Choosing N-representability conditions beyond P, Q and G: 5 electrons in 6 orbitals of the radical [BH2][Ge]=[O] with its Ge–O bond stretched to 2.20 Å

The radical BGeH₂O (SMILES [BH2][Ge]=[O]), with its Ge–O bond stretched from 1.59 to 2.20 Å. Its heavy atoms lie in the xy plane. Bond lengths in Å: B–Ge 1.98. We keep 5 electrons in 6 localized ROHF/def2-SVP orbitals of the doublet, and freeze the other 42. Filled in the mean field: 1 = σ(B–Ge), 2 = σ(Ge–O). Half filled: 3 = π(B–Ge). Empty: 4 = pz(Ge), 5 = σ*(Ge–O), 6 = σ*(B–Ge).

H = Σ h_pq E_pq + ½ Σ (pq|rs)(E_pq E_rs − δ_qr E_ps), where E_pq = a_p†a_q + b_p†b_q, and a and b annihilate up and down electrons. Our bounds are for this finite model, defined by these rounded integrals, with h_pq = h_qp, (pq|rs) = (qp|rs) = (rs|pq) and all others zero. Repulsion integrals under 15 were replaced by their mean field. All energies are in millihartree.
h11 = −1907, h22 = −1835, h33 = −1504, h44 = −1487, h55 = −1215, h66 = −1213, h12 = −160, h13 = 22, h15 = 56, h16 = 50, h23 = −20, h25 = −80, h26 = 82, h35 = 34, h36 = 15, h56 = 78
(11|11) = 474, (11|22) = 301, (11|33) = 333, (11|44) = 310, (11|55) = 260, (11|66) = 421, (22|22) = 425, (22|33) = 293, (22|44) = 344, (22|55) = 393, (22|66) = 286, (33|33) = 318, (33|44) = 290, (33|55) = 243, (33|66) = 314, (44|44) = 359, (44|55) = 276, (44|66) = 296, (55|55) = 582, (55|66) = 230, (66|66) = 417
(12|12) = 44, (13|13) = 40, (14|14) = 16, (15|15) = 44, (16|16) = 83, (23|23) = 41, (24|24) = 56, (25|25) = 88, (26|26) = 25, (34|34) = 16, (35|35) = 23, (36|36) = 17, (45|45) = 15, (46|46) = 18
(11|12) = 57, (11|13) = −22, (11|15) = −44, (11|16) = 35, (11|26) = −31, (11|35) = −17, (11|36) = −19, (22|12) = −31, (22|15) = 17, (22|16) = −56, (22|25) = 25, (22|56) = 16, (33|12) = 29, (33|15) = −24, (33|23) = 20, (33|25) = 24, (33|26) = −20, (33|35) = −16, (44|12) = 16, (44|16) = −41, (44|25) = 43, (44|26) = −18, (55|12) = −74, (55|13) = 26, (55|15) = 97, (55|16) = −37, (55|23) = −47, (55|25) = −106, (55|26) = 18, (55|35) = 59, (66|12) = 46, (66|13) = −21, (66|15) = −43, (66|16) = 51, (66|25) = 28, (66|26) = −22, (66|35) = −17, (66|36) = −15, (66|56) = −15
(12|15) = −32, (12|25) = 23, (12|26) = −26, (12|35) = −21, (13|16) = −16, (13|23) = 17, (14|24) = 16, (14|46) = −15, (15|23) = −21, (15|25) = −46, (15|35) = 24, (16|56) = −15, (24|45) = 23, (24|46) = −18, (25|35) = −32

How cheaply can we bound the energy E of the lowest doublet to within 0.4? The variational 2-RDM (two-electron reduced density matrix) lower bound, or bootstrap, is a semidefinite program. Its unknowns are the one- and two-body moments (expectation values), and it minimizes ⟨H⟩ under conditions that the true state meets. The moments that it finds, the minimizer, need not be those of any state. They can be taken real, and averaged over spin rotations and the changes of orbitals' signs that leave H unchanged. For an open shell, averaging over rotations makes the program smaller but the bound weaker. We start with the sum rules ⟨N⟩ = 5, ⟨E_pq N⟩ = 5⟨E_pq⟩ and ⟨S²⟩ = ¾, and with ⟨O†O⟩ ≥ 0 for every O that removes two electrons (the P condition), adds two (Q) or moves one (G). At each step we try further conditions, going on to larger ones, up to a limit, if none gains much. We shortlist them by their results, and from that list keep the cheapest that meets the target, or else the cheapest that gains at least two thirds as much as the best.

For orbital 1, say, α1 = a1†a1, β1 = b1†b1, α1′ = 1 − α1, n1 = E11, m1 = 2 − n1, q1 = n1 − 1, S1 is its spin, and z1, s1 and d1 project on zero, single and double occupation. A configuration lists the number of electrons in each orbital. The upper bound comes from a trial state, here the lowest doublet eigenvector, at −5834.886. Its main configurations, with their weights rounded down, are 221000 95.3%, 201020 1.0%, 111020 0.87%, 201200 0.41%, 021002 0.40%, 210020 0.34%. Numbers are computed in floating point unless they are called proved. Proved bounds are rounded outwards. Unproved energies and gains can be off by 1 in their last digit, as we round them so that they add up. Working uses the printed numbers, an expectation value given without working uses the unrounded moments, and a 0 may be a small number rounded.

Step 1. P, Q and G give −5840.863, which leaves a gap of 5.977. We show a few of the moments, rounded, in units of 10⁻⁴. We mostly pick ones that differ a lot from the trial state's, or that a test below depends on.
moment | meaning | trial state | minimizer
q3 | excess electrons in π(B–Ge) | −30 | −174
s3 | π(B–Ge) singly occupied | 9897 | 9750
z1 | σ(B–Ge) empty | 81 | 124
S1·S3 | spin correlation of σ(B–Ge) and π(B–Ge) | 5 | 60
S2·S3 | spin correlation of σ(Ge–O) and π(B–Ge) | 1 | 29
E42² | a pair from σ(Ge–O) to pz(Ge) | −1290 | −1809
E61² | a pair from σ(B–Ge) to σ*(B–Ge) | −1275 | −1616
Against the trial state, the minimizer changes the terms of H that move no electrons by +8.88. Among the others, it saves most on moving a pair from σ(Ge–O) to pz(Ge) (−2.91), then a pair from σ(B–Ge) to σ*(B–Ge) (−2.83), then two electrons from σ(B–Ge) and σ(Ge–O) to π(B–Ge) and σ*(Ge–O) (−2.11).

To find the numbered tests, we scan thousands of simple inequalities at the minimizer, and pick a few that it breaks, favouring short ones with a large estimated gain.

(1) The spin of π(B–Ge) can couple to σ(B–Ge) only while that holds one electron, and S1·S3 is −¾ in a singlet and ¼ in a triplet. So S1·S3 ≤ ¼ s1.
⟨¼ s1 − S1·S3⟩ = ¼(149) − 60 = −22.75, which is impossible. The trial state gives 35. Mixing in 22.75/57.75 ≈ 39% of the trial state would repair it, so alone it can close at most that much of the gap.

(2) While π(B–Ge) holds one electron, the other orbitals have spin 0 or 1, to make ½ in all. Then S3·S = ½(S² + S3² − (S − S3)²) is ¾ or −¼. So S3·S ≤ ¾ s3.
⟨S3·S⟩ = ⟨¾ s3 + S1·S3 + S2·S3 + S3·S4 + S3·S5 + S3·S6⟩ = ¾(9750) + 60 + 29 + 25 + (−68) + 19 = 7377.5
⟨¾ s3 − S3·S⟩ = ¾(9750) − 7377.5 = −65, which is impossible. The trial state gives 2.

Erdahl's T1 condition is ⟨O†O + OO†⟩ ≥ 0 for any sum O of products of three annihilators. The three-body terms cancel. T2 is like T1, but for products of a creator followed by two annihilators. T2′ extends T2 by letting each of its two squares add its own single annihilators, on any of the same orbitals, to O. Braces limit O to some orbitals. Three sets in braces give the orbitals for each of O's three factors. We can ask that a few orbitals have a positive reduced density matrix, with only the electron numbers and spins that the other orbitals can complete. Its higher moments are new unknowns, shared with any other condition on those orbitals.
A condition's cost is its number of Lagrange multipliers: one for an equation or inequality, and r(r + 1)/2 for each spin block with r rows, which makes 2034 for P, Q and G. Its least eigenvalue is that of its matrix at the current minimizer, in the moments' units, with a row for each distinct product of operators. Its gain is the rise in the bound when we add it and solve again. A density matrix has a row for each allowed state. Higher moments are chosen to make the least eigenvalue as large as possible, even where kept conditions share them.
To search for good orbitals for a type of condition, we estimate the gains of many choices, solve with up to three of the most promising, and list the best. Other candidates may just take the orbitals of a numbered test. In all we solve with 16 conditions, and list 8.
condition | cost | least eigenvalue | gain
(1) alone | 1 | – | 0.050
(2) alone | 1 | – | 0.243
density matrix of {1,3} | 15 | −13 | 0.067
T1 on {4}{1,2}{3,5,6} | 99 | −39 | 0.558
density matrix of {1,2,5} | 104 | −6.1 | 0.899
T1 on {2,3,4,5} | 220 | −29 | 0.282
T2 on {1,2}†{2,3}{1,2,5} | 308 | −60 | 0.780
T2′ on {1,2}†{1,2}{3,5} | 336 | −58 | 0.601
We keep the density matrix of {1,2,5}, and the gap falls to 5.078.

Step 2.
moment | meaning | trial state | minimizer
d4 | pz(Ge) doubly occupied | 51 | 101
m2n4 | holes in σ(Ge–O) times electrons in pz(Ge) | 188 | 369
S1·S3 | spin correlation of σ(B–Ge) and π(B–Ge) | 5 | 62
S3·S5 | spin correlation of π(B–Ge) and σ*(Ge–O) | −8 | −70
E42² | a pair from σ(Ge–O) to pz(Ge) | −1290 | −1762

(3) W = S4·S6 − 3 S3·S4 vanishes unless pz(Ge) has an unpaired electron. If only orbital 6 has one too, W ≥ −¾, and if only 3 has, W ≥ −¾. If both have, W is −½ in the quartet and ½ ± ½√13 in the doublets. So, rounding down, W ≥ −(11/8) s4.
⟨(11/8) s4 + S4·S6 − 3 S3·S4⟩ = (11/8)(14) + (−3) − 3(26) ≈ −62, which is impossible. The trial state gives 0.

(4) X = β4 + α5 − α2′ takes integer values, so X(X − 1) ≥ 0.
⟨½X(X − 1)⟩ = ⟨α2′ − α2′β4 − α2′α5 + β4α5⟩ = 282 − 92 − 230 + 33 = −7, which is impossible. The trial state gives 12. So alone it can close at most 7/19 ≈ 37% of the gap.

(5) Let T = S3 + S5, the spin of π(B–Ge) and σ*(Ge–O), and R = S − T. They must couple to spin ½, so T·S = ½(S² + T² − R²) is 0 if T² = 0, and otherwise has these ranges: T² = ¾, −¼ to ¾; T² = 2, −½ to 1. So T² − T·S ≥ 0.
⟨T·R⟩ = ⟨S1·S3 + S2·S3 + S3·S4 + S3·S6 + S1·S5 + S2·S5 + S4·S5 + S5·S6⟩ = 62 + 26 + 26 + 18 + (−37) + (−17) + (−4) + (−10) = 64
With T·S = T² + T·R, ⟨T² − T·S⟩ = ⟨−T·R⟩ = −64, which is impossible. The trial state gives 42. So alone it can close at most 64/106 ≈ 60% of the gap.

We solve with 27 conditions, and list 12. From a long list like this one we also drop some at random, but never the best of all.
condition | cost | least eigenvalue | gain
(5) alone | 1 | – | 0.101
(4) alone | 1 | – | 0.020
(5) for every choice of orbitals | 15 | – | 0.231
density matrix of {2,4,5} | 104 | −2.1 | 0.385
density matrix of {1,2,4} | 104 | −4.3 | 0.567
density matrix of {3,4,6} | 104 | −2.8 | 0.089
T1 on {1,2,3,5} | 220 | −81 | 0.377
T2 on {1,2}†{2,3}{1,2,5} | 308 | −74 | 0.562
T1 on {5,6}{1,2,6}{1,3,6} | 345 | −64 | 0.667
T2 on {1,2,5,6}†{1,2}{3,5} | 664 | −78 | 0.749
density matrix of {1,2,3,5} | 846 | −3.1 | 2.763
T1 on {1,2,3,5,6} | 875 | −93 | 1.454
We keep the density matrix of {1,2,3,5}, and the gap falls to 2.315.

Step 3.
moment | meaning | trial state | minimizer
q3 | excess electrons in π(B–Ge) | −30 | −96
n4n6 | electrons in pz(Ge) times electrons in σ*(B–Ge) | 1 | 143
S2·S4 | spin correlation of σ(Ge–O) and pz(Ge) | 0 | 1
S3·S4 | spin correlation of π(B–Ge) and pz(Ge) | 0 | 25
E61² | a pair from σ(B–Ge) to σ*(B–Ge) | −1275 | −1403

(6) While pz(Ge) holds one electron, the other orbitals have spin 0 or 1, to make ½ in all. Then S4·S = ½(S² + S4² − (S − S4)²) is ¾ or −¼. So S4·S ≤ ¾ s4.
⟨S4·S⟩ = ⟨¾ s4 + S1·S4 + S2·S4 + S3·S4 + S4·S5 + S4·S6⟩ = ¾(5) + (−4) + 1 + 25 + (−2) + (−1) = 22.75
⟨¾ s4 − S4·S⟩ = ¾(5) − 22.75 = −19, which is impossible. The trial state gives 0.

(7) This tests the spins and occupations of π(B–Ge) and pz(Ge) with the T2 operators u = b4†b3a4, v = α4a3, w = β4a3 and x = b4†a4b6, writing (u,v) for ⟨u†v + vu†⟩.
(u,u) = ⟨β3α4β4′ + β3′α4′β4⟩ = ⟨β4 + β3α4 − β3β4 − α4β4⟩ = 79 + 17 − 34 − 77 = −15, which is already impossible
(v,v) = ⟨α3α4 + α3′α4⟩ = ⟨α4⟩ = 79
(w,w) = ⟨α3β4 + α3′β4⟩ = ⟨β4⟩ = 79
(x,x) = ⟨α4β4′β6 + α4′β4β6′⟩ = ⟨β4 − α4β4 + α4β6 − β4β6⟩ = 79 − 77 + 36 − 35 = 3
(u,v) = ⟨−a3†b4†b3a4⟩ = 17
(u,w) = ⟨a3†b4†b3a4⟩ = −17
(u,x) = ⟨−b6†b3α4 + b6†b3β4⟩ = −0 + 3 = 3
(v,w) = ⟨α4β4⟩ = 77
(v,x) = ⟨a4†b6†b4a3⟩ = −3
(w,x) = ⟨−a4†b6†b4a3⟩ = 3
For O = 3u − 2v + 2w − x, (O,O) = 9(−15) + 4(79) + 4(79) + 3 − 12(17) + 12(−17) − 6(3) − 8(77) + 4(−3) − 4(3) = −566, which is impossible. The trial state gives 0.

We solve with 15 conditions, and list 8.
condition | cost | least eigenvalue | gain
(6) for every choice of orbitals | 6 | – | 0.137
T2 on {4}†{4}{3,6} | 13 | −32 | 0.078
T1 on {1,2,5,6} | 220 | −17 | 0.104
T2 on {3,4,6} | 423 | −32 | 0.092
T2 on {4,6}†{4,6}{2,3,4,5} | 570 | −33 | 0.165
T1 on {1,3}{4,6}{1,2,3,4,5,6} | 606 | −19 | 0.089
T2′ on {4,6}†{2,3,4}{2,4,6} | 744 | −33 | 0.142
density matrix of {1,2,5,6} | 846 | −0.91 | 1.312
We keep the density matrix of {1,2,5,6}, and the gap falls to 1.003.

Step 4.
moment | meaning | trial state | minimizer
d4 | pz(Ge) doubly occupied | 51 | 71
q3 | excess electrons in π(B–Ge) | −30 | −74
s3 | π(B–Ge) singly occupied | 9897 | 9835
S3·S4 | spin correlation of π(B–Ge) and pz(Ge) | 0 | 19
E61² | a pair from σ(B–Ge) to σ*(B–Ge) | −1275 | −1333
Against the trial state, the minimizer changes the terms of H that move no electrons by +3.03. Among the others, it saves most on moving a pair from σ(B–Ge) to σ*(B–Ge) (−0.48), then a pair from σ(Ge–O) to pz(Ge) (−0.42), then an electron from σ*(Ge–O) to σ*(B–Ge) (−0.32).

(8) W = S4·S5 − 2 S3·S4 vanishes unless pz(Ge) has an unpaired electron. If only orbital 5 has one too, W ≥ −¾, and if only 3 has, W ≥ −½. If both have, W is −¼ in the quartet and ¼ ± ½√7 in the doublets. So, rounding down, W ≥ −(9/8) s4.
⟨(9/8) s4 + S4·S5 − 2 S3·S4⟩ = (9/8)(2) + 0 − 2(19) ≈ −36, which is impossible. The trial state gives 0.

Doublet or quartet limits O to that spin.
We solve with 24 conditions, and list 12.
condition | cost | least eigenvalue | gain
(8) alone | 1 | – | 0.044
density matrix of {3,4,5} | 104 | −2.4 | 0.053
T2 on {4}†{1,2,4}{3,4,6} | 189 | −25 | 0.112
density matrices of {1,3,4}, {2,3,4}, {3,4,5} and {3,4,6} | 416 | −2.4 | 0.127
T2 on {4}†{1,2,3,6}{3,4,5,6} | 497 | −25 | 0.141
T2 on {4,6}†{4,6}{2,3,4,5} | 570 | −26 | 0.094
T2′ on {4}†{1,2,3}{1,4,5,6} | 696 | −25 | 0.125
density matrix of {1,3,5,6} | 846 | −0.46 | 0.661
T1 on {1,2,3,5,6} | 875 | −15 | 0.153
quartet T2 on {1,2,3,4,5,6}†{1,4,5,6}{2,4,5,6} | 1830 | −14 | 0.232
all of T1 | 2695 | −16 | 0.343
T2 on {1,2,4,6}†{1,4,6}{1,2,3,6} | 3906 | −25 | 0.222
We keep the density matrix of {1,3,5,6}, and the gap falls to 0.342.

These four additions cost 2642, and meet the target. Leaving out each addition in turn would lose 0.000, 2.268, 0.799 and 0.661. So the density matrix of {1,2,5}, the costliest that the target can spare, could now be dropped, which would save 104 and leave a gap of 0.342. For comparison, P, Q and G would leave 2.692 with all of T1 at a cost of 2695, or 0.187 with all of T2′ at a cost of 30201.

For the member of the multiplet with Sz = S, which S₊ annihilates, instead of the average over rotations, P, Q and G alone would cost 5772 and leave an energy gap of 2.969.

For the conditions that we kept, the Lagrange multipliers write H as a constant plus terms with nonnegative expectation values (a sum-of-squares certificate, too long to print). Rounding them and the trial state, checking in exact arithmetic and rounding the result outwards proves −5835.229 ≤ E ≤ −5834.886.
Evaluating the certificate in the trial state shows where the remaining gap is, rounded so as to add up: 0.044 in P, 0.080 in Q, 0.113 in G, 0.033 in the density matrix of {1,2,3,5}, 0.030 in the density matrix of {1,2,5,6} and 0.042 in the density matrix of {1,3,5,6}. The other condition has under 0.001.